Slowest relaxation of a stirred mixture of 4 species

N particles react by
A + B ⇌ A + C, k = 1 forward, 1 back
A + C ⇌ 2B, k = 1 forward, 1 back
A + D ⇌ C + D, k = 1 forward, 1 back
B + C ⇌ 2D, k = 1 forward, 1 back
2C ⇌ C + D, k = 1 forward, 1 back
at rates k·nn′/N, or k·n(n − 1)/N for like reactants. Bound the master equation's least nonzero decay rate Δ, over all compositions, as N → ∞.

All bounds are rounded outwards (lower ones down, upper ones up). The percentage width comes from the printed bounds.

Write dp/dt = −Hp/N. Detailed balance holds at A:B:C:D = 1:1:1:1, so H is similar to a sum of positive terms hᵢⱼ, one for each pair of particles. Two particles: H = [[1,−1,0], [−1,2,−2], [0,−1,2]] on AB,AC,BB; H = [[1,0,−1], [0,2,−1], [−1,−2,2]] on AD,CC,CD; H = [[1,−2], [−1,2]] on BC,DD; and H = 0 on any other pair. So a pair term has norm at most 3.619.

Upper bounds. The fractions obey a′ = −ac − ad + b² + cd, b′ = −ab + 3ac − 2b² − bc + d², c′ = ab − 2ac + ad + b² − bc − c² + d², d′ = 2bc + c² − cd − 2d². Near an equilibrium, linear observables are eigenfunctions up to an error of order 1/√N, so each nonzero eigenvalue x of the linearized dynamics is at least Δ. Among the species present, its matrix is minus the Jacobian. For absent species it is instead minus the rate matrix of one such particle in that background, which counts as lost when a reaction leaves two of them. For example, by composition A:B:C:D,
1:0:0:0 has [[0,0,0,0], [0,1,−1,0], [0,−1,2,0], [0,0,0,1]], x(x − 1)(x² − 3x + 1) = 0, so Δ ≤ (3 − √5)/2 ≤ 0.3820.
1:1:1:1 has [[2,−2,0,0], [−2,6,−2,−2], [0,−2,5,−3], [0,−2,−3,5]]/4, x(2x − 1)(x − 2)² = 0, so Δ ≤ 1/2.

Lower bounds. H² sums products of pair terms that coincide (≥ 0), share one particle (T) or are disjoint (R ≥ 0). If T + tR ≥ κH for n particles and some fixed t, averaging over the n-subsets of N particles gives T + tR(n − 3)/(N − 3) ≥ κH(N − 2)/(n − 2). For large N the left side is at most H², so Δ ≥ κ/(n − 2).

Lower bounds on Δ as n grows. Knabe's version uses only the n-particle gap ε and the pair term's norm, and the other columns are κ/(n − 2):
n | largest matrix | gap ε of H ≥ | Knabe (ε − 3.619)/(n − 2) | t = 0 | t = 1 | t = 100 | seconds
3 | 19 | 0.2798 | none | fails (≈ −2.7) | fails (≈ −2.7) | fails (≈ −2.7) | 0.01
4 | 34 | 0.5389 | none | fails (≈ −1.1) | fails (≈ −0.84) | fails (≈ −0.49) | 0.02
5 | 55 | 0.7986 | none | fails (≈ −0.61) | fails (≈ −0.42) | 0.304 | 0.03
7 | 119 | 1.392 | none | fails (≈ −0.30) | fails (≈ −0.11) | 0.365 | 0.06
10 | 285 | 2.47 | none | fails (≈ −0.14) | 0.0766 | 0.3747 | 0.4

So 0.3747 ≤ Δ ≤ 0.3820, a width of 1.9% of the upper bound. A worst state (uncertified) at n = 10, t = 100 has mean composition 90:7:3:≈0%, against 100:0:0:0% for the best equilibrium above.